Quantum Max Cut on a tree with 9 vertices

On 9 qubits, hᵢⱼ = (1 − SWAPᵢⱼ)/2 projects on a singlet. Bound the top eigenvalue λ of Σ hᵢⱼ over the 8 edges 1–2, 2–3, 3–4, 4–5, 4–6, 4–9, 7–8, 8–9.

Bounds are rounded outwards (lower ones down, upper ones up). Percentages come from the printed bounds, and the share of λ that the matching achieves is rounded down.

Any state's score bounds λ from below. A maximum cut, {1,3,5,6,7,9} | {2,4,8}, takes every edge, and scores 8/2 as a product state. Singlets on the matching 2–3, 4–9, 7–8 leave 1/4 on the other edges, and score 3 + 5/4 = 4.25.

From above, a star of d edges has Σh ≤ (d+1)/2, so the positive parts of 2⟨h⟩ − 1 form a fractional matching. Its dual, yᵢ + yⱼ ≥ 1 with y = 1 on {2,4,8} (0 elsewhere), gives λ ≤ (8 + 3)/2 = 5.5.

Squares of Hermitian operators are nonnegative, and expand by h² = h and {hᵢⱼ, hᵢₖ} = (hᵢⱼ + hᵢₖ − hⱼₖ)/2. Images are under the 4 symmetries generated by (1 7)(2 8)(3 9) and (5 6).
  (3 − 2(h₁₂ + h₂₃))² = 9 − 6(h₁₂ + h₂₃) − 2h₁₃, weight 5, 2 images
  (5 − 2(h₃₄ + h₄₅ + h₄₆ + h₄₉))² = 25 − 10(h₃₄ + h₄₅ + h₄₆ + h₄₉) − 2(h₃₅ + h₃₆ + h₃₉ + h₅₆ + h₅₉ + h₆₉), weight 3
The weighted sum is ≥ 0, with constant 2×5×9 + 3×25 = 165. Dropping non-edges, each coefficient of −h should reach 30:
  1–2, 7–8: 5×6 = 30
  2–3, 8–9: 5×6 = 30
  3–4, 4–9: 3×10 = 30
  4–5, 4–6: 3×10 = 30
So λ ≤ 165/30 = 5.5.

Diagonalization certifies 5.38019 ≤ λ ≤ 5.38020. Measured from the lower end, the stars are 2.2% off and these squares 2.2%. At level k of a hierarchy, a semidefinite program finds the best sum of squares of degree-k polynomials in Paulis or swaps:
  Pauli level 1 (17 moments): λ ≤ 8.0001, 49% off
  swap level 1 (152 moments): λ ≤ 5.3943, 0.26% off
  Pauli level 2 (152 moments): λ ≤ 5.3859, 0.11% off
  swap level 1 plus products of two edges (224 moments): λ ≤ 5.38029, 0.0019% off

Uncertified ⟨h⟩ at swap level 1 (in brackets, the top eigenstate), for one edge of each symmetry class: 0.81 (0.83) on 1–2, 0.66 (0.65) on 2–3, 0.57 (0.56) on 3–4, 0.65 (0.65) on 4–5.

Total spin 9/2 scores 0. For each lower total spin S, the top eigenvalue, and its bound from swap level 1 with ⟨hS²⟩ = S(S+1)⟨h⟩ imposed:
  S = 7/2, irrep [8,1], dimension 9 − 1 = 8: x/2 ≈ 2.591, where x³ − 7x² + 10x − 3 = 0; bound 2.591
  S = 5/2, irrep [7,2], dimension 36 − 9 = 27: 4.048; bound 4.162
  S = 3/2, irrep [6,3], dimension 84 − 36 = 48: 5.380; bound 5.392
  S = 1/2, irrep [5,4], dimension 126 − 84 = 42: 5.118; bound 5.158
Only S = 3/2 has a bound reaching λ.

By the printed squares alone, the matching achieves 4.25/5.5 ≥ 77.2% of λ.